Raising a lower bound with T1 and T2 operators, a few at a time: 6 electrons in 5 orbitals of methylglyoxal with its C4–H9 bond stretched to 1.50 Å

Methylglyoxal (C₃H₄O₂, SMILES CC(=O)C=O, with its heavy atoms numbered from the left), with its C4–H9 bond stretched from 1.11 to 1.50 Å. Bond lengths in Å: C4–O5 1.20. We keep 6 electrons in 5 localized RHF/6-31G orbitals, and freeze the other 32. Filled in the mean field: 1 = π(C4–O5), 2 = p(O5), 3 = σ(C4–H9). Empty: 4 = π*(C4–O5), 5 = σ*(C4–H9).

Let a_p and b_p remove an up and a down electron from orbital p, and E_pq = a_p†a_q + b_p†b_q. Then H = Σ h_pq E_pq + ½ Σ (pq|rs) (E_pq E_rs − δ_qr E_ps) is defined by these rounded integrals, with h_pq = h_qp and (pq|rs) = (qp|rs) = (rs|pq). Any others are set to zero. That can drop small repulsion integrals, apart from their mean field, which we add to h. With that and the rounding, this H is only a model of the active space. Energies are in millihartree.
h11 = −2908, h22 = −2980, h33 = −2402, h44 = −2472, h55 = −1955, h13 = 1, h14 = 248, h15 = −5, h23 = 161, h25 = −134, h35 = −307, h45 = 3
(11|11) = 570, (11|22) = 570, (11|33) = 331, (11|44) = 530, (11|55) = 348, (22|22) = 738, (22|33) = 289, (22|44) = 494, (22|55) = 321, (33|33) = 580, (33|44) = 402, (33|55) = 550, (44|44) = 563, (44|55) = 411, (55|55) = 565
(12|12) = 26, (13|13) = 12, (14|14) = 166, (15|15) = 9, (23|23) = 8, (24|24) = 14, (25|25) = 36, (34|34) = 29, (35|35) = 158, (45|45) = 21
(11|14) = −93, (11|15) = 2, (11|23) = −24, (11|25) = 53, (11|35) = 85, (22|14) = −162, (22|15) = 2, (22|23) = −23, (22|25) = 101, (22|35) = 60, (33|14) = 85, (33|25) = −50, (33|35) = 22, (44|23) = −25, (44|25) = 24, (44|35) = 117, (55|14) = 69, (55|23) = 2, (55|25) = −45, (55|35) = 3
(12|13) = −3, (12|15) = 3, (12|24) = −17, (12|34) = −3, (12|45) = −7, (13|15) = 9, (13|34) = 18, (13|45) = 14, (14|23) = −3, (14|25) = −56, (14|35) = 36, (15|24) = −6, (15|34) = 13, (15|45) = 11, (23|25) = −4, (23|35) = −30, (24|34) = −2, (24|45) = 2, (25|35) = 12, (34|45) = 22

E₀ is the lowest energy of this finite-basis H for N↑ = 3 up and N↓ = 3 down electrons. Write u_p = a_p†a_p and d_p = b_p†b_p for the occupations. ⟨H⟩ is linear in the moments, the expectation values of normal-ordered products, which make up the reduced density matrices (RDMs). As H is real, we can take the state to be real, so that a product and its adjoint have the same moment. We also average every state over exchanging up and down, so that ⟨d1⟩ = ⟨u1⟩ and so on. Minimizing ⟨H⟩ over all values of the moments that meet a chosen set of necessary conditions is a semidefinite program, and gives a lower bound (the variational 2-RDM method, or bootstrap).

The N-representability conditions that we impose are:
- Sum rules: ⟨(N↑ − 3)X⟩ = ⟨(N↓ − 3)X⟩ = 0, where X is 1, a_p†a_q or b_p†b_q.
- The square O†O has ⟨O†O⟩ ≥ 0 for every real combination O of the operators in a chosen basis, so that their moment matrix ⟨A†B⟩ is positive semidefinite. It has a block for each way of changing N↑ and N↓, up to exchanging them: a†a (with b†b and 1), a†b, aa, ba, a†a†, a†b†, a and a†. Complete blocks give the P (pair), Q (hole pair) and G (particle–hole) conditions.

For a cubic operator O, the three-body terms cancel in the anticommutator {O†, O} = O†O + OO†, which we take as its square. So ⟨{O†, O}⟩ ≥ 0 is one more condition on the same moments (Erdahl). Cubic operators in the basis get blocks of their own, with entries ⟨{A†, B}⟩. The blocks are a†aa (with b†ba) and b†aa, which if complete give the T2 condition, and aaa and baa, which give T1. As in the T2′ condition, block a†aa can also take linear operators L′ and L″, through ⟨(O + L′)†(O + L′) + (O + L″)(O + L″)†⟩ ≥ 0. We still write this as ⟨{O†, O}⟩, counting L′ and L″ among O's terms and marking them, as in a1′ and a1″.

This H is small enough to diagonalize, so we do that first. To make a trial state, we take the main kets of the exact lowest state, and optimize and round their amplitudes. This trial state, which we don't normalize, gives an upper bound. In its kets, pq creates the singlet pair a_p†b_q† + a_q†b_p†, and pp creates a_p†b_p†.
ψ = 500|11 22 33⟩ − 94|22 33 44⟩ − 76|11 22 55⟩ + 19|14 25 33⟩ + 16|11 23 55⟩ + 16|22 44 55⟩ + 15|14 22 33⟩ + 13|13 22 45⟩ − 12|11 33 55⟩ − 10|11 22 44⟩ − 9|11 25 33⟩ − 8|25 33 44⟩ − 5|11 33 44⟩ − 4|11 22 35⟩ − 4|14 22 55⟩ + 4|14 33 55⟩ + 4|22 35 44⟩ − 2|11 23 44⟩ + 2|11 25 44⟩ − 2|12 33 45⟩ − 2|14 22 35⟩ − 2|14 23 55⟩ − 2|22 33 55⟩ + |12 34 55⟩
Its energy is U ≈ −10093.173, and its correlation energy, counted from its first ket, is 69. The orbitals hold 1.92, 1.99, 1.95, 0.08 and 0.06 electrons. By the gap we mean U minus the lower bound, and by a gain or loss a rise or fall of the lower bound. We also use E₀ to judge our progress and decide when to stop.

We start with every linear and quadratic operator in the basis. The bound is then −10096.58.

At each step we look for single operators or small groups that would rule out the current minimizer, and shortlist them, mainly by cheap estimates that use ψ. We try each candidate by solving again, and keep the one that raises the bound most per operator. Those that we show or work through are picked afterwards: the winner, and a sample that favours large gains and violations. Choices are made before rounding, and ties or very near ties are broken arbitrarily. Gains, losses and computed bounds follow from the rounded gaps, so a very small gain or loss shows as zero. Moments, matrix entries, weights and other diagnostics are each rounded from unrounded values, so they can disagree in the last digits, or show as zero when small. Numbers are computed in floating point unless they are called proved. Proved bounds are rounded outwards, and the windows between them come from the printed numbers, as do percentages. By the minimizer we mean the optimal moments, taken near their analytic centre if they aren't unique.

The dual solution is a certificate: it writes ⟨H⟩ as the bound plus nonnegative terms, such as weighted squares. A term's slack is its value in ψ, so the slacks add up to the gap and show where the bound, or ψ, falls short. In a tight certificate, an operator's square can therefore have a large weight only if the operator nearly annihilates ψ. A certificate's split into squares isn't unique, so squares that we quote in different places can come from different splits.

Step 1. The gap is 3.41. We try 28 candidates, and show 4.
Slack in each block or other part of the certificate, leaving out any that rounds to zero: a†a 1.71, a†b 0.36, ba 0.21, a†a† 0.45, a†b† 0.68.
Terms with most slack, taking at most one from each block: the square of a3†a4 + b3†b4 − 0.96 a3†a1 − 0.96 b3†b1 + … with weight 10 has 0.6; the square of a1†a4† + 0.09 a3†a5† + 0.05 a2†a5† + … with weight 546 has 0.32; the square of a3†b5 + 0.28 a2†b5 − 0.27 a4†b4 + 0.2 a3†b3 + … with weight 159 has 0.17.
Gains from some candidates: b1†b5a3 → 0.02; b1†a5a3 and b4†a3a2 → 0.18; b3†a3a1, b4†a4a1 and b5†a4a3 → 0.21; b5a5a1, b1a3a2 and b4a5a3 → 0.18.
A larger group can help where its members can't. So when progress is slow, we may also add many of a block's operators at once, and repeatedly drop those that the certificate needs least. Of the groups along the way that are small enough for one step (never over 14) and keep over 15% of the gain that the pruning starts with, we take the one that gains most per operator. Blocks that are hardly violated or lack fewer than four operators are left out. A dash means that the operators added gain too little to be worth pruning, or that pruning left no such group. In block a†aa the pruning starts from only 64 of the missing operators.
block | lowest eigenvalue if complete | missing operators | gain from all | group left by pruning | its gain | per operator
a†aa | −0.013 | 185 | 3.33 | a1†a5a3, u2a3, u5a3, d1a3, d1a4, b3†b4a3, d3a4, b3†b1a5, b3†b5a5, d4a3, d4a4, b4†b3a5, d5a4 | 0.43 | 0.033
b†aa | −0.0059 | 50 | 2.74 | b1†a4a1, b1†a5a3, b3†a5a1, b4†a3a2 | 0.58 | 0.15
baa | −0.0069 | 50 | 2.68 | b5a4a1, b2a3a2, b3a3a2, b5a5a2, b4a4a3, b5a5a3 | 0.48 | 0.080
We keep b1†a4a1, b1†a5a3, b3†a5a1 and b4†a3a2.

Step 2. The gap is 2.829. We try 32 candidates, and show 5.
Gains from some candidates: b1†b5a3 → 0.004; b1†a3a2, b3†a5a4, b4†a5a2 and b4†a5a3 → 0.532; b3†a4a3 → 0.016; b5†a3a1 → 0.122; b3a5a2 → 0.002.
We again add many operators at once and prune them. In block a†aa the pruning starts from only 64 of the missing operators.
block | lowest eigenvalue if complete | missing operators | gain from all | group left by pruning | its gain | per operator
a†aa | −0.013 | 185 | 2.749 | u2a3, u5a3, d1a3, b2†b3a3, b2†b5a5, d3a3, b3†b5a5, b4†b5a1, d4a3, b4†b3a4, b4†b5a4, d5a3 | 0.306 | 0.026
b†aa | −0.0063 | 46 | 2.161 | b2†a5a1, b2†a4a3, b2†a5a4, b3†a3a1, b3†a4a3, b4†a5a3, b5†a2a1, b5†a3a1, b5†a5a1, b5†a5a4 | 1.269 | 0.127
baa | −0.0071 | 50 | 2.095 | b3a2a1, b2a3a1, b5a3a1, b4a4a1, b5a5a1, b2a3a2, b3a3a2, b5a5a2, b2a4a3, b3a4a3, b5a4a3, b4a5a3, b5a5a3, b3a5a4 | 0.761 | 0.054
We keep b1†a3a2, b3†a5a4, b4†a5a2 and b4†a5a3.

If a square averages to −v at the minimizer, forcing it up to zero should raise the bound by about kv²/2, where k is its stiffness. A new operator often gains more than that, since it allows other squares too. One extra solve gives the stiffness of every square: 1/k = gᵀ(∇²Φ)⁻¹g, where g is the gradient of that average with respect to the independent moments, and Φ = −μ Σ log det is the interior-point solver's barrier, summed over the blocks and scalar inequalities, at the central path's point with μ = gap/200.

Step 3. The gap is 2.297. We try 31 candidates, and show 9.
Terms with most slack: the square of a1†a4 + b1†b4 + 0.65 u3 − 1.57 + … with weight 231 has 0.38; the square of b1†a4a1 + 0.89 b4†a5a3 − 0.21 b3†a5a1 + 0.21 b1†a3a2 + … with weight 220 has 0.14; the square of a3†b5 − 0.62 a4†b4 − 0.56 a1†b1 + 0.42 a2†b3 + … with weight 41 has 0.12.
The off-diagonal moments that lower the minimizer's energy most, relative to ψ, are ⟨d2a2†a5⟩ = −0.015 (−0.012 in ψ; coefficient 404 in ⟨H⟩, counting every term with this moment), ⟨a1†b3†b5a4⟩ = −0.037 (−0.029 in ψ; coefficient 144 in ⟨H⟩), ⟨a1†a4⟩ = 0.0193 (0.0205 in ψ; coefficient 992 in ⟨H⟩) and ⟨a3†b3†b5a5⟩ = −0.151 (−0.147 in ψ; coefficient 316 in ⟨H⟩).
The minimizer has ⟨d1a2†a5⟩ = −0.019 (−0.015 in ψ; coefficient 212 in ⟨H⟩). For A = b1†a5a3, B = b3†a4a2, C = b1†a3a2 and D = b4†a3a2,
⟨{A†, A}⟩ = ⟨u1⟩ − ⟨u1d3⟩ − ⟨u1d5⟩ + ⟨u3u5⟩ = 0.002208
⟨{A†, B}⟩ = 0, ⟨{B†, B}⟩ = ⟨u3⟩ + ⟨u2u4⟩ − ⟨u2d3⟩ − ⟨u3d4⟩ = 0.00789
⟨{A†, C}⟩ = ⟨d1a2†a5⟩ − ⟨u3a2†a5⟩ = −0.00375, ⟨{B†, C}⟩ = −⟨a1†b4†b3a3⟩ = −0.00039, ⟨{C†, C}⟩ = ⟨u1⟩ − ⟨u1d2⟩ − ⟨u1d3⟩ + ⟨u2u3⟩ = 0.0349
⟨{A†, D}⟩ = ⟨a1†b2†b5a4⟩ = 0.04003, ⟨{B†, D}⟩ = −⟨a3†b3†b4a4⟩ = 0.0331, ⟨{C†, D}⟩ = ⟨a1†a4⟩ − ⟨d2a1†a4⟩ − ⟨d3a1†a4⟩ = −0.0200, ⟨{D†, D}⟩ = ⟨u4⟩ + ⟨u2u3⟩ − ⟨u2d4⟩ − ⟨u3d4⟩ = 0.934
So O = A + 0.2B + 0.08C − 0.05D has ⟨{O†, O}⟩ = −0.000036, against 0.00039 in ψ.
Adding b3†a4a2 would give the enlarged matrix the lowest eigenvalue −0.00019, whose eigenvector's square has stiffness 2200000, which suggests a gain of 0.040. It gains 0.062.
Other candidates:
add | lowest eigenvector of the enlarged matrix | eigenvalue −v | eigenvector's square in ψ | k | kv²/2 | gain
b3†a3a1 | 0.7 b3†a3a1 − 0.6 b1†a4a1 − 0.3 b1†a5a3 − 0.08 b1†a3a2 + … | −0.0016 | 0.00061 | 76000 | 0.10 | 0.139
b3†a3a1, b3†a4a3, b4†a4a1 | 0.6 b4†a4a1 − 0.6 b3†a3a1 − 0.4 b3†a4a3 + 0.2 b4†a5a3 + … | −0.0035 | 0.00080 | 44000 | 0.27 | 0.370
b3†a4a3 | 0.7 b4†a5a3 − 0.6 b3†a4a3 − 0.3 b1†a5a3 − 0.2 b1†a4a1 + … | −0.0017 | 0.00075 | 66000 | 0.10 | 0.116
b4†a4a1 | 0.8 b4†a4a1 − 0.5 b4†a5a3 − 0.4 b1†a4a1 − 0.1 b1†a3a2 + … | −0.00085 | 0.00085 | 180000 | 0.065 | 0.116
b5†a3a1 | b1†a5a3 + 0.3 b1†a4a1 + 0.1 b3†a5a1 − 0.05 b5†a3a1 + … | −0.0013 | 0.00085 | 120000 | 0.10 | 0.172
b5†a4a3 | 0.9 b4†a5a3 + 0.2 b1†a3a2 + 0.2 b4†a5a2 − 0.1 b5†a4a3 + … | −0.00053 | 0.0012 | 240000 | 0.034 | 0.084
b5†a5a4 | 0.7 b4†a5a3 − 0.6 b5†a5a4 − 0.3 b1†a4a1 + 0.2 b1†a3a2 + … | −0.0017 | 0.0012 | 77000 | 0.11 | 0.189
b3a2a1, b3a5a4 | b3a5a4 − 0.04 b3a2a1 | −0.0015 | 0.00054 | 57000 | 0.064 | 0.044
We keep b5†a5a4, which takes two electrons from π*(C4–O5) and σ*(C4–H9) and puts one into σ*(C4–H9).

Step 4. The gap is 2.108. We try 31 candidates, and show 7.
(a) The minimizer has ⟨a1†b3†b4a3⟩ = −0.0020 (−0.0004 in ψ; coefficient 72 in ⟨H⟩). For A = b3†a3a1 and B = b1†a4a1,
⟨{A†, A}⟩ = ⟨u3⟩ + ⟨u1u3⟩ − ⟨u1d3⟩ − ⟨u3d3⟩ = 0.0001
⟨{A†, B}⟩ = −⟨a1†b3†b4a3⟩ = 0.0020, ⟨{B†, B}⟩ = ⟨u1⟩ + ⟨u1u4⟩ − ⟨u1d1⟩ − ⟨u1d4⟩ = 0.0022
So O = A − 0.6B has ⟨{O†, O}⟩ = −0.0015, against 0.0011 in ψ.
Adding b3†a3a1 would give eigenvalue −0.0015 and stiffness 77000, so we expect 0.087. It gains 0.126.
(b) The minimizer has ⟨a3†b4†b3a4⟩ = −0.0023 (−0.0002 in ψ; coefficient 58 in ⟨H⟩) and ⟨u4d4⟩ = 0.039 (0.035 in ψ). For A = b3†a3a1 and B = b4†a4a1,
⟨{A†, A}⟩ = ⟨u3⟩ + ⟨u1u3⟩ − ⟨u1d3⟩ − ⟨u3d3⟩ = 0.0001
⟨{A†, B}⟩ = −⟨a3†b4†b3a4⟩ = 0.0023, ⟨{B†, B}⟩ = ⟨u4⟩ + ⟨u1u4⟩ − ⟨u1d4⟩ − ⟨u4d4⟩ = 0.0011
So O = A − 0.8B has ⟨{O†, O}⟩ = −0.0029, against 0.0017 in ψ.
Adding b3†a3a1 and b4†a4a1 would give eigenvalue −0.0029 and stiffness 61000, so we expect 0.26. They gain 0.252, and separately they gain 0.126 and 0.116.
(c) The minimizer has ⟨a1†b1†b5a5⟩ = 0.015 (−0.004 in ψ; coefficient 18 in ⟨H⟩) and ⟨a1†b3†b4a5⟩ = −0.036 (−0.025 in ψ; coefficient 52 in ⟨H⟩). For A = b1†a5a3, B = b1†a4a1, C = b5†a3a1 and D = b4†a3a2,
⟨{A†, A}⟩ = ⟨u1⟩ − ⟨u1d3⟩ − ⟨u1d5⟩ + ⟨u3u5⟩ = 0.00214
⟨{A†, B}⟩ = ⟨a1†a4†a5a3⟩ = −0.00062, ⟨{B†, B}⟩ = ⟨u1⟩ + ⟨u1u4⟩ − ⟨u1d1⟩ − ⟨u1d4⟩ = 0.0022
⟨{A†, C}⟩ = ⟨a1†b1†b5a5⟩ = 0.0153, ⟨{B†, C}⟩ = −⟨a1†b3†b4a5⟩ = 0.036, ⟨{C†, C}⟩ = ⟨u5⟩ + ⟨u1u3⟩ − ⟨u1d5⟩ − ⟨u3d5⟩ = 0.93
⟨{A†, D}⟩ = ⟨a1†b2†b5a4⟩ = 0.039, ⟨{B†, D}⟩ = 0, ⟨{C†, D}⟩ = −⟨a1†b4†b5a2⟩ = 0.00, ⟨{D†, D}⟩ = ⟨u4⟩ + ⟨u2u3⟩ − ⟨u2d4⟩ − ⟨u3d4⟩ = 0.93
So O = A + 0.8B − 0.05C − 0.04D has ⟨{O†, O}⟩ = −0.0012, against 0.0015 in ψ.
Adding b5†a3a1 would give eigenvalue −0.0011 and stiffness 160000, so we expect 0.10. It gains 0.157.
Gains from other candidates: b3†a4a2 → 0.052; b3†a4a3 → 0.035; b5†a2a1 → 0.064; b5†a5a1 → 0.040.
We keep b5†a3a1, which takes two electrons from π(C4–O5) and σ(C4–H9) and puts one into σ*(C4–H9). The new certificate has b5†a3a1 in the square of b1†a5a3 + 0.2 b4†a5a3 − 0.14 b5†a5a4 − 0.02 b5†a3a1 + …, with weight 330.

Step 5. The gap is 1.951. We try 31 candidates, and show 9.
Slack by part: a†a 0.89, a†b 0.16, ba 0.10, a†a† 0.22, a†b† 0.37, b†aa 0.21.
(a) The minimizer has ⟨u1d4⟩ = 0.0065 (0.0054 in ψ) and ⟨a1†b5†b4a3⟩ = −0.0106 (−0.0081 in ψ; coefficient 56 in ⟨H⟩). For A = b1†a4a1, B = b3†a5a1, C = b5†a5a4 and D = b2†a4a3,
⟨{A†, A}⟩ = ⟨u1⟩ + ⟨u1u4⟩ − ⟨u1d1⟩ − ⟨u1d4⟩ = 0.002094
⟨{A†, B}⟩ = −⟨a1†b5†b4a3⟩ = 0.010581, ⟨{B†, B}⟩ = ⟨u3⟩ + ⟨u1u5⟩ − ⟨u1d3⟩ − ⟨u3d5⟩ = 0.05865
⟨{A†, C}⟩ = ⟨a1†b5†b1a5⟩ = −0.000036, ⟨{B†, C}⟩ = −⟨a1†b5†b3a4⟩ = 0.00218, ⟨{C†, C}⟩ = ⟨u5⟩ + ⟨u4u5⟩ − ⟨u4d5⟩ − ⟨u5d5⟩ = 0.00197
⟨{A†, D}⟩ = −⟨a1†b2†b1a3⟩ = 0.00200, ⟨{B†, D}⟩ = 0, ⟨{C†, D}⟩ = ⟨a2†b5†b3a5⟩ = −0.0011, ⟨{D†, D}⟩ = ⟨u2⟩ − ⟨u2d3⟩ − ⟨u2d4⟩ + ⟨u3u4⟩ = 0.0225
So O = A − 0.2B + 0.2C − 0.08D has ⟨{O†, O}⟩ = −0.000043, against 0.00030 in ψ.
Adding b2†a4a3 would give eigenvalue −0.00013 and stiffness 1300000, so we expect 0.011. It gains 0.025.
(b) The minimizer has ⟨a1†b3†b4a3⟩ = −0.0022 (−0.0004 in ψ; coefficient 72 in ⟨H⟩). For A = b3†a3a1 and B = b1†a4a1,
⟨{A†, A}⟩ = ⟨u3⟩ + ⟨u1u3⟩ − ⟨u1d3⟩ − ⟨u3d3⟩ = 0.0001
⟨{A†, B}⟩ = −⟨a1†b3†b4a3⟩ = 0.0022, ⟨{B†, B}⟩ = ⟨u1⟩ + ⟨u1u4⟩ − ⟨u1d1⟩ − ⟨u1d4⟩ = 0.0021
So O = A − 0.6B has ⟨{O†, O}⟩ = −0.0018, against 0.0011 in ψ.
Adding b3†a3a1 would give eigenvalue −0.0017 and stiffness 74000, so we expect 0.11. It gains 0.125.
Gains from other candidates: b1†a5a2 → 0.025; b2†a5a1 → 0.067; b3†a3a1, b3†a4a3 and b4†a4a1 → 0.264; b3†a3a1 and b4†a4a1 → 0.191; b3†a3a1, b4†a4a1 and b5†a4a3 → 0.266; b3†a4a2 → 0.042; b3†a4a3 → 0.038.
We keep b3†a3a1, which takes two electrons from π(C4–O5) and σ(C4–H9) and puts one into σ(C4–H9). The new certificate has b3†a3a1 in the square of b1†a4a1 + 0.95 b1†a5a3 − 0.56 b3†a3a1 − 0.04 b4†a3a2 + …, with weight 88, and its cross terms with b3†a3a1 supply −3.8 of the coefficient −12 of ⟨a1†b4†b3a2⟩ in ⟨H⟩.

Step 6. The gap is 1.826. We try 31 candidates, and show 5.
Gains from some candidates: b2†a2a1 → 0.005; b2†a5a4, b4†a4a1, b5†a5a1, b5†a4a2 and b5†a4a3 → 0.388; b4†a4a1 and b5†a4a3 → 0.141; b5†a4a3 → 0.013; b4a3a1, b3a4a1, b5a4a1, b1a5a1 and b1a4a3 → 0.153.
We again add many operators at once and prune them. In block a†aa the pruning starts from only 64 of the missing operators.
block | lowest eigenvalue if complete | missing operators | gain from all | group left by pruning | its gain | per operator
a†aa | −0.0077 | 185 | 1.746 | u1a4, a3†a5a1, u3a4, b1†b4a1, d1a4, b3†b4a3, d3a4, b3†b1a5, b5†b1a5 | 0.044 | 0.0049
b†aa | −0.0039 | 39 | 1.158 | b2†a5a1, b2†a4a3, b3†a4a3, b5†a2a1 | 0.255 | 0.064
baa | −0.0041 | 50 | 1.116 | b3a2a1, b2a3a1, b5a5a1, b5a4a3, b4a5a3, b3a5a4 | 0.241 | 0.040
We keep b2†a5a4, b4†a4a1, b5†a5a1, b5†a4a2 and b5†a4a3.

Step 7. The gap is 1.438. We try 30 candidates, and show 12.
Slack by part: a†a 0.67, a†b 0.11, ba 0.04, a†a† 0.13, a†b† 0.23, b†aa 0.26.
(a) The minimizer has ⟨u4⟩ = 0.0428 (0.0404 in ψ) and ⟨u5⟩ = 0.0317 (0.0304 in ψ). For A = b3a5a4 and B = b3a2a1,
⟨{A†, A}⟩ = 1 − ⟨u3⟩ − ⟨u4⟩ − ⟨u5⟩ + ⟨u3d4⟩ + ⟨u3d5⟩ + ⟨u4u5⟩ = 0.00096
⟨{A†, B}⟩ = ⟨a1†a2†a5a4⟩ = 0.0357, ⟨{B†, B}⟩ = 1 − ⟨u1⟩ − ⟨u2⟩ − ⟨u3⟩ + ⟨u1u2⟩ + ⟨u1d3⟩ + ⟨u2d3⟩ = 0.93
So O = A − 0.04B has ⟨{O†, O}⟩ = −0.00041, against 0.00054 in ψ.
Adding b3a2a1 and b3a5a4 would give eigenvalue −0.00040 and stiffness 73000, so we expect 0.006. They gain 0.008, though neither helps alone.
(b) The minimizer has ⟨u1d4⟩ = 0.0065 (0.0054 in ψ) and ⟨d1a2†a3⟩ = −0.0063 (−0.0051 in ψ; coefficient −96 in ⟨H⟩). For A = b1†a4a1, B = b1†a5a2, C = b1†a5a3 and D = b3†a5a1,
⟨{A†, A}⟩ = ⟨u1⟩ + ⟨u1u4⟩ − ⟨u1d1⟩ − ⟨u1d4⟩ = 0.00160
⟨{A†, B}⟩ = ⟨a1†a4†a5a2⟩ = −0.00027, ⟨{B†, B}⟩ = ⟨u1⟩ − ⟨u1d2⟩ − ⟨u1d5⟩ + ⟨u2u5⟩ = 0.00259
⟨{A†, C}⟩ = ⟨a1†a4†a5a3⟩ = −0.00066, ⟨{B†, C}⟩ = −⟨d1a2†a3⟩ + ⟨u5a2†a3⟩ = 0.00210, ⟨{C†, C}⟩ = ⟨u1⟩ − ⟨u1d3⟩ − ⟨u1d5⟩ + ⟨u3u5⟩ = 0.00262
⟨{A†, D}⟩ = −⟨a1†b5†b4a3⟩ = 0.00930, ⟨{B†, D}⟩ = −⟨a1†b1†b3a2⟩ = 0.00066, ⟨{C†, D}⟩ = −⟨a1†b1†b3a3⟩ = −0.00451, ⟨{D†, D}⟩ = ⟨u3⟩ + ⟨u1u5⟩ − ⟨u1d3⟩ − ⟨u3d5⟩ = 0.0591
So O = A + 0.6B − 0.5C − 0.2D has ⟨{O†, O}⟩ = −0.00015, against 0.00082 in ψ.
Adding b1†a5a2 would give eigenvalue −0.00040 and stiffness 300000, so we expect 0.024. It gains 0.064.
Gains from other candidates: b1†a3a1 → 0.005; b1†a5a4 → 0.015; b2†a3a1 → 0.047; b2†a5a1 → 0.049; b3†a2a1 → 0.054; b3†a4a2 → 0.027; b4†a5a4 → 0.003; b5†a2a1 → 0.051; b5†a5a2 → 0.001; b5†a5a3 → 0.003.
We keep b1†a5a2, which takes two electrons from p(O5) and σ*(C4–H9) and puts one into π(C4–O5). Since b1†a5a2 takes an electron from the nearly empty σ*(C4–H9), and its adjoint puts an electron into the nearly full p(O5), both nearly annihilate ψ, and its square averages to only 0.0020 there. The new certificate has b1†a5a2 in the square of b1†a4a1 − 0.71 b1†a5a3 + 0.47 b4†a5a3 + 0.37 b1†a5a2 + …, with weight 162.

Step 8. The gap is 1.374. We try 30 candidates, and show 7.
Terms with most slack: the square of a1†a4 + b1†b4 + 0.63 u3 − 1.44 + … with weight 227 has 0.35; the square of b4†a5a3 + 0.32 b1†a4a1 − 0.32 b1†a5a3 + 0.26 b3†a3a1 + … with weight 321 has 0.15.
add | eigenvector | −v | in ψ | k | kv²/2 | gain
b2†a5a1 | 0.8 b5†a5a4 + 0.5 b5†a5a1 − 0.2 b4†a5a3 − 0.2 b2†a5a1 + … | −0.0010 | 0.00042 | 90000 | 0.045 | 0.082
b2†a4a2 | 0.7 b5†a5a4 − 0.5 b4†a5a3 − 0.4 b2†a4a2 − 0.2 b1†a5a3 + … | −0.00041 | 0.00032 | 210000 | 0.018 | 0.053
b2†a4a3 | 0.8 b1†a4a1 + 0.3 b3†a3a1 − 0.3 b4†a5a3 − 0.09 b2†a4a3 + … | −0.00012 | 0.00019 | 800000 | 0.006 | 0.018
b3†a2a1 | 0.9 b3†a3a1 + 0.3 b4†a4a1 + 0.2 b3†a2a1 + 0.1 b5†a5a1 + … | −0.00070 | 0.00013 | 140000 | 0.034 | 0.058
b3†a4a1 | 0.7 b4†a5a3 − 0.4 b4†a4a1 − 0.3 b3†a4a1 + 0.3 b1†a5a3 + … | −0.00011 | 0.00032 | 190000 | 0.001 | 0.013
b4†a5a4 | 0.6 b4†a4a1 − 0.4 b5†a5a1 − 0.3 b1†a4a1 − 0.2 b4†a5a4 + … | −0.00012 | 0.00047 | 150000 | 0.001 | 0.004
b3a2a1, b3a5a4 | b3a5a4 − 0.04 b3a2a1 | −0.00056 | 0.00054 | 87000 | 0.014 | 0.016
We keep b2†a5a1, which takes two electrons from π(C4–O5) and σ*(C4–H9) and puts one into p(O5). The new certificate has b2†a5a1 in the square of b5†a5a1 − 0.82 b4†a5a3 + 0.66 b5†a5a4 − 0.22 b2†a5a1 + …, with weight 91, and its cross terms with b2†a5a1 supply 40 of the coefficient 212 of ⟨d1a2†a5⟩ in ⟨H⟩.

Step 9. The gap is 1.292. We try 31 candidates, and show 10.
(a) The minimizer has ⟨u4d5⟩ = 0.0064 (0.0046 in ψ) and ⟨u5d5⟩ = 0.0261 (0.0252 in ψ). For A = b5†a5a4, B = b2†a5a1, C = b5†a4a3 and D = b5†a2a1,
⟨{A†, A}⟩ = ⟨u5⟩ + ⟨u4u5⟩ − ⟨u4d5⟩ − ⟨u5d5⟩ = 0.00306
⟨{A†, B}⟩ = −⟨a1†b5†b2a4⟩ = 0.00887, ⟨{B†, B}⟩ = ⟨u2⟩ + ⟨u1u5⟩ − ⟨u1d2⟩ − ⟨u2d5⟩ = 0.0369
⟨{A†, C}⟩ = −⟨u4a3†a5⟩ + ⟨d5a3†a5⟩ = 0.0040, ⟨{B†, C}⟩ = 0, ⟨{C†, C}⟩ = ⟨u5⟩ + ⟨u3u4⟩ − ⟨u3d5⟩ − ⟨u4d5⟩ = 0.058
⟨{A†, D}⟩ = ⟨a1†a2†a5a4⟩ = 0.0361, ⟨{B†, D}⟩ = −⟨a2†b2†b5a5⟩ = 0.030, ⟨{C†, D}⟩ = ⟨a1†a2†a4a3⟩ = −0.001, ⟨{D†, D}⟩ = ⟨u5⟩ + ⟨u1u2⟩ − ⟨u1d5⟩ − ⟨u2d5⟩ = 0.93
So O = A − 0.2B − 0.07C − 0.03D has ⟨{O†, O}⟩ = −0.00026, against 0.00048 in ψ.
Adding b5†a2a1 would give eigenvalue −0.00074 and stiffness 170000, so we expect 0.047. It gains 0.075.
(b) The minimizer has ⟨u4⟩ = 0.0424 (0.0404 in ψ) and ⟨u5⟩ = 0.0316 (0.0304 in ψ). For A = b3a5a4 and B = b3a2a1,
⟨{A†, A}⟩ = 1 − ⟨u3⟩ − ⟨u4⟩ − ⟨u5⟩ + ⟨u3d4⟩ + ⟨u3d5⟩ + ⟨u4u5⟩ = 0.001359
⟨{A†, B}⟩ = ⟨a1†a2†a5a4⟩ = 0.03607, ⟨{B†, B}⟩ = 1 − ⟨u1⟩ − ⟨u2⟩ − ⟨u3⟩ + ⟨u1u2⟩ + ⟨u1d3⟩ + ⟨u2d3⟩ = 0.933
So O = A − 0.04B has ⟨{O†, O}⟩ = −0.000034, against 0.00054 in ψ.
Adding b3a2a1 and b3a5a4 would give eigenvalue −0.000035 and stiffness 150000, so we expect less than 0.001. They gain 0.000.
Gains from other candidates: b1†a5a1 → 0.006; b1†a4a3 → 0.010; b1†a5a4 → 0.021; b2†a4a2 → 0.034; b2†a4a3 and b3†a4a3 → 0.106; b3†a2a1 → 0.040; b4†a3a1 → 0.018; b4†a5a4 → 0.006.
We keep b5†a2a1, which takes two electrons from π(C4–O5) and p(O5) and puts one into σ*(C4–H9). To see why b5†a5a4 and b5†a2a1 go together, note that b5†a5a4|14 25 33⟩ = b5†a2a1|11 22 33⟩. These kets have amplitudes 19 and 500 in ψ, so they cancel in b5†a5a4 − 0.038 b5†a2a1. Its square averages to 0.0021 in ψ, against 0.0034 for b5†a5a4 alone.

Step 10. The gap is 1.217. We try 29 candidates, and show 7.
(a) The minimizer has ⟨a1†b3†b1a3⟩ = 0.0008 (0.0014 in ψ; coefficient 24 in ⟨H⟩) and ⟨a1†a5†a4a3⟩ = −0.0093 (−0.0079 in ψ; coefficient −88 in ⟨H⟩). For A = b3†a4a3, B = b1†a4a1, C = b2†a4a3 and D = b3†a5a1,
⟨{A†, A}⟩ = ⟨u3⟩ + ⟨u3u4⟩ − ⟨u3d3⟩ − ⟨u3d4⟩ = 0.0026
⟨{A†, B}⟩ = −⟨a1†b3†b1a3⟩ = −0.00084, ⟨{B†, B}⟩ = ⟨u1⟩ + ⟨u1u4⟩ − ⟨u1d1⟩ − ⟨u1d4⟩ = 0.0017
⟨{A†, C}⟩ = ⟨a2†a3⟩ − ⟨d3a2†a3⟩ − ⟨d4a2†a3⟩ = −0.0054, ⟨{B†, C}⟩ = −⟨a1†b2†b1a3⟩ = 0.0019, ⟨{C†, C}⟩ = ⟨u2⟩ − ⟨u2d3⟩ − ⟨u2d4⟩ + ⟨u3u4⟩ = 0.024
⟨{A†, D}⟩ = ⟨a1†a5†a4a3⟩ = −0.0093, ⟨{B†, D}⟩ = −⟨a1†b5†b4a3⟩ = 0.0092, ⟨{C†, D}⟩ = 0, ⟨{D†, D}⟩ = ⟨u3⟩ + ⟨u1u5⟩ − ⟨u1d3⟩ − ⟨u3d5⟩ = 0.059
So O = A − 0.9B + 0.3C + 0.3D has ⟨{O†, O}⟩ = −0.0019, against 0.00063 in ψ.
Adding b2†a4a3 and b3†a4a3 would give eigenvalue −0.0012 and stiffness 56000, so we expect 0.040. They gain 0.119, and separately they gain 0.032 and 0.035.
(b) The minimizer has ⟨u1d4⟩ = 0.0060 (0.0054 in ψ) and ⟨a1†b3†b1a3⟩ = 0.0008 (0.0014 in ψ; coefficient 24 in ⟨H⟩). For A = b1†a4a1, B = b3†a4a3 and C = b3†a5a1,
⟨{A†, A}⟩ = ⟨u1⟩ + ⟨u1u4⟩ − ⟨u1d1⟩ − ⟨u1d4⟩ = 0.00171
⟨{A†, B}⟩ = −⟨a1†b3†b1a3⟩ = −0.00084, ⟨{B†, B}⟩ = ⟨u3⟩ + ⟨u3u4⟩ − ⟨u3d3⟩ − ⟨u3d4⟩ = 0.00257
⟨{A†, C}⟩ = −⟨a1†b5†b4a3⟩ = 0.00922, ⟨{B†, C}⟩ = ⟨a1†a5†a4a3⟩ = −0.00931, ⟨{C†, C}⟩ = ⟨u3⟩ + ⟨u1u5⟩ − ⟨u1d3⟩ − ⟨u3d5⟩ = 0.0588
So O = A − 0.5B − 0.24C has ⟨{O†, O}⟩ = −0.000081, against 0.0010 in ψ.
Adding b3†a4a3 would give eigenvalue −0.00053 and stiffness 75000, so we expect 0.011. It gains 0.035.
Gains from other candidates: b2†a4a2 → 0.025; b2†a4a3 → 0.032; b2†a5a3 → 0.003; b4†a4a2 → 0.018; b4†a5a4 → 0.008.
We keep b2†a4a3 and b3†a4a3. The new certificate has b2†a4a3 in the square of b3†a4a3 − 0.5 b4†a5a3 − 0.38 b1†a4a1 + 0.26 b2†a4a3 + …, with weight 172, and its cross terms with b2†a4a3 supply −88 of the coefficient −100 of ⟨d4a2†a3⟩ in ⟨H⟩.

Step 11. The gap is 1.098. We try 44 candidates, and show 7.
add | eigenvector | −v | in ψ | k | kv²/2 | gain
b1†a3a1 | 0.7 b1†a5a3 + 0.6 b4†a5a3 + 0.2 b1†a3a2 + 0.2 b1†a3a1 + … | −0.00010 | 0.00026 | 430000 | 0.002 | 0.004
b1†a4a2, b2†a4a1, b5†a4a1 | 0.7 b5†a4a1 − 0.5 b2†a4a1 + 0.3 b5†a5a1 − 0.2 b4†a4a1 + … | −0.00040 | 0.00042 | 40000 | 0.003 | 0.009
b1†a5a4 | 0.6 b1†a4a1 + 0.6 b5†a5a4 − 0.3 b1†a5a3 + 0.02 b1†a5a4 + … | −0.00036 | 0.00044 | 170000 | 0.011 | 0.026
b2†a3a1 | 0.5 b2†a3a1 + 0.5 b1†a5a3 − 0.5 b3†a3a1 + 0.3 b1†a4a1 + … | −0.00023 | 0.00027 | 260000 | 0.007 | 0.018
b2†a4a1, b4†a4a3, b5†a4a1 | 0.7 b5†a4a1 − 0.4 b2†a4a1 + 0.3 b5†a5a1 − 0.2 b1†a5a3 + … | −0.00042 | 0.00037 | 46000 | 0.004 | 0.016
b2†a4a1, b5†a4a1 | 0.7 b5†a4a1 − 0.5 b2†a4a1 + 0.4 b5†a5a1 − 0.2 b4†a4a1 + … | −0.00034 | 0.00042 | 38000 | 0.002 | 0.005
b3†a4a2 | 0.7 b4†a4a1 + 0.4 b3†a4a2 − 0.3 b3†a4a3 − 0.3 b1†a5a3 + … | −0.00023 | 0.00021 | 300000 | 0.008 | 0.027
We keep b3†a4a2, which takes two electrons from p(O5) and π*(C4–O5) and puts one into σ(C4–H9). Since b3†a4a2 puts an electron into the nearly full σ(C4–H9), and its adjoint puts an electron into the nearly full p(O5), both nearly annihilate ψ, and its square averages to only 0.0048 there. The new certificate has b3†a4a2 in the square of b1†a5a3 − 0.4 b4†a4a1 + 0.39 b5†a5a4 + 0.3 b3†a4a3 − 0.3 b3†a4a2 + …, with weight 211, and its cross terms with b3†a4a2 supply −38 of the coefficient −92 of ⟨u4a2†a3⟩ in ⟨H⟩.

Step 12. The gap is 1.071. We try 29 candidates.
Slack by part: a†a 0.45, a†b 0.07, ba 0.10, a†a† 0.11, a†b† 0.16, b†aa 0.18.
As a check, we then solve for each operator not yet in block b†aa, with these gains: b1†a2a1 → 0.019; b1†a3a1 → 0.006; b1†a5a1 → 0.010; b1†a4a2 → 0.002; b1†a4a3 → 0.009; b1†a5a4 → 0.029; b2†a2a1 → 0.014; b2†a3a1 → 0.018; b2†a4a1 → 0.001; b2†a3a2 → 0.002; b2†a4a2 → 0.060; b2†a5a2 → 0.002; b2†a5a3 → 0.002; b3†a2a1 → 0.016; b3†a4a1 → 0.009; b3†a3a2 → 0.001; b3†a5a2 → 0.002; b3†a5a3 → 0.003; b4†a2a1 → 0.005; b4†a3a1 → 0.016; b4†a5a1 → 0.019; b4†a4a2 → 0.015; b4†a4a3 → 0.007; b4†a5a4 → 0.009; b5†a4a1 → 0.002; b5†a3a2 → 0.002; b5†a5a2 → 0.002; b5†a5a3 → 0.006.
The best of these is also the best of our candidates. We keep b2†a4a2, which takes two electrons from p(O5) and π*(C4–O5) and puts one into p(O5). The new certificate has b2†a4a2 in the square of b1†a5a3 + 0.48 b1†a4a1 + 0.45 b2†a4a2 − 0.38 b3†a4a2 + …, with weight 245.

In tables, O combines the new operators, and perhaps some already in the basis, so that its square has a negative average at the minimizer.

Steps 13 to 16, showing only what we keep:
step | gap | add | O | ⟨{O†, O}⟩ | in ψ | gain
13 | 1.011 | b1†a5a4 | b1†a4a1 + 0.4 b5†a5a4 − 0.2 b2†a4a2 − 0.15 b3†a5a1 + 0.02 b1†a5a4 | −0.00025 | 0.00043 | 0.034
14 | 0.977 | b2†a3a1 | (no short one found with round coefficients and a sizeable violation) | – | – | 0.015
15 | 0.962 | b2†a2a1 | (no short one found with round coefficients and a sizeable violation) | – | – | 0.017
16 | 0.945 | b3†a2a1 | (no short one found with round coefficients and a sizeable violation) | – | – | 0.016

Step 17. The gap is 0.929. We try 28 candidates, and show 7.
Terms with most slack: the square of a1†a4 + b1†b4 + 0.59 u3 − 1.46 + … with weight 239 has 0.33; the square of b5a5 − 0.19 b5a3 − 0.19 b3a5 + 0.15 b3a3 + … with weight 391 has 0.12; the square of b1†a4a1 + 0.76 b4†a5a3 + 0.67 b5†a5a4 + 0.61 b5†a5a1 + … with weight 119 has 0.08.
Gains from some candidates: b1†a3a1, b4†a5a1 and b4†a4a3 → 0.011; b1†a3a1 and b4†a4a3 → 0.004; b1†a3a1, b4†a4a3 and b5†a4a1 → 0.014; b1†a4a3 and b3†a5a3 → 0.003; b2†a4a1 → 0.002; b3†a5a3 → 0.002; b5†a4a1 → 0.002.
We again add many operators at once and prune them. In block a†aa the pruning starts from only 64 of the missing operators.
block | lowest eigenvalue if complete | missing operators | gain from all | group left by pruning | its gain | per operator
a†aa | −0.0025 | 185 | 0.849 | u2a3, a5†a4a1, u5a3, d1a5, b1†b4a5, d2a3, b2†b3a3, d2a5, d3a3, b3†b5a3, b3†b5a5, d5a3, a3′, a3″ | 0.004 | 0.0003
b†aa | −0.0010 | 23 | 0.261 | b1†a5a1, b1†a4a2, b1†a4a3, b2†a4a1, b2†a5a3, b3†a4a1, b3†a5a2, b3†a5a3, b4†a2a1, b4†a4a2, b4†a5a4, b5†a4a1, b5†a3a2, b5†a5a3 | 0.156 | 0.011
baa | −0.0012 | 50 | 0.321 | b1a3a1, b5a4a1, b2a3a2, b3a3a2, b5a5a2, b2a5a3, b3a5a3, b5a5a3 | 0.073 | 0.0091
We keep b1†a5a1, b1†a4a2, b1†a4a3, b2†a4a1, b2†a5a3, b3†a4a1, b3†a5a2, b3†a5a3, b4†a2a1, b4†a4a2, b4†a5a4, b5†a4a1, b5†a3a2 and b5†a5a3.

Steps 18 to 21, showing only what we keep:
step | gap | add | O | ⟨{O†, O}⟩ | in ψ | gain
18 | 0.773 | b1†a3a1 | (no short one found with round coefficients and a sizeable violation) | – | – | 0.024
19 | 0.749 | b2†a3a2 | b3†a5a2 + 0.9 b2†a5a3 + 0.7 b2†a3a2 + 0.7 b4†a5a4 − 0.5 b5†a5a3 − 0.13 b5†a3a2 | −0.000078 | 0.00029 | 0.012
20 | 0.737 | b2†a5a2 | (no short one found with round coefficients and a sizeable violation) | – | – | 0.013
21 | 0.724 | b4†a3a1 | (no short one found with round coefficients and a sizeable violation) | – | – | 0.014

At steps 11, 14, 18 and 19 we also tried adding many operators at once and pruning them, but got no better small group. With 45 operators added, the bound is −10093.883 and the gap is 0.710. We stop here to keep the program small.

To judge what completing one block would gain, we can add up kv²/2 over the negative eigenvectors that it would have at the last minimizer:
block | lowest eigenvalue | Σ kv²/2 | gain
a†aa | −0.0014 | 0.79 | 0.632
b†aa | −0.00020 | 0.017 | 0.042
aaa | 0 | 0 | 0.000
baa | −0.00030 | 0.055 | 0.133
Completing every cubic block would leave a gap of 0.077.

A cheaper search takes the candidate with the highest score per operator at each step, without trying the others. Let −v be the lowest eigenvalue that the candidate's block would have at the minimizer, and s the average in ψ of that eigenvector's square. From the same start, each score picks up to 16 operators, and stops sooner if it finds no candidate that fits. These are its picks, and the gap after each:
By the violation v: b3†a3a1, b4†a4a1 and b5†a4a3 → 3.20; b5†a5a1 → 3.16; b2†a5a4 → 3.09; b5†a4a2 → 3.00; b4†a5a3 → 2.874; b1†a3a2 and b3†a5a4 → 2.431; b4†a5a2 → 2.051; b5†a5a4 → 1.921; b1†a4a1 → 1.832; b3†a5a1 → 1.732; b3†a2a1 → 1.626; b5†a2a1 → 1.497; b2†a5a1 → 1.394.
By the relative violation v/(v + s): b5†a4a1 → 3.39; b3†a2a1 and b3†a3a1 → 3.35; b1†a4a1 → 3.28; b3†a4a3 → 3.24; b4†a4a1 → 3.22; b5†a4a3 → 3.11; b3†a5a1 → 3.01; b2†a4a3 → 2.792; b4†a5a1 → 2.740; b1†a5a4 → 2.673; b1†a3a2 → 2.656; b4†a5a3 → 2.463; b4†a5a2 → 2.329; b3†a5a4 → 1.992; b5†a5a4 → 1.905.
By their product v²/(v + s): b3†a3a1, b4†a4a1 and b5†a4a3 → 3.20; b1†a3a2, b4†a5a2 and b4†a5a3 → 2.885; b5†a5a4 → 2.640; b3†a5a4 → 2.215; b2†a5a4, b5†a5a1 and b5†a4a2 → 1.921; b1†a4a1 → 1.832; b3†a5a1 → 1.732; b3†a2a1 → 1.626; b5†a2a1 → 1.497; b2†a5a1 → 1.394.
By the estimate kv²/2, capped at gap × v/(v + s): b1†a4a3, b3†a5a3, b4†a5a4 and b5†a5a3 → 3.11; b3†a4a1 → 2.925; b2a3a2, b3a3a2, b5a5a2 and b5a5a3 → 2.563; b1†a5a1 → 2.459; b5†a3a2 → 2.363; b3a3a1, b5a3a1 and b4a4a1 → 2.228; b5a3a2 → 2.140; b2a5a3 → 2.104.
The search above, which also tried larger groups, and added many operators at once and pruned them, left 1.438 after 16 operators.

The sum-of-squares certificate for the conditions that we chose, rounded to rational numbers and verified in exact arithmetic, proves E₀ ≥ −10093.884. These are some of its main squares:
weight | operator | slack
225 | b1†b4 + 0.99 a1†a4 + 0.59 u3 − 1.61 + … | 0.29
301 | b5†a5a4 + 0.77 b3†a4a3 − 0.21 b2†a5a1 + 0.17 b3†a5a1 + … | 0.03
239 | b1†a5a3 − 0.43 b4†a5a3 − 0.4 b3†a4a3 − 0.22 b3†a4a2 + … | 0.02
226 | b3†a4a1 − 0.53 b2†a4a1 − 0.33 b3†a5a3 − 0.29 b2†a5a3 + … | 0.01
194 | b3†a5a2 − 0.47 b1†a5a1 + 0.43 b2†a5a3 − 0.3 b2†a5a2 + … | 0.01
142 | b5†a5a1 + 0.65 b3†a3a1 − 0.47 b3†a4a3 + 0.31 b4†a5a3 + … | 0.02

With the trial state, we have proved −10093.884 ≤ E₀ ≤ −10093.173, a window of 0.711, or 1.0% of ψ's correlation energy. Our earlier diagonalization gave E₀ ≈ −10093.217, so the lower bound is off by 0.667 and the upper by 0.044.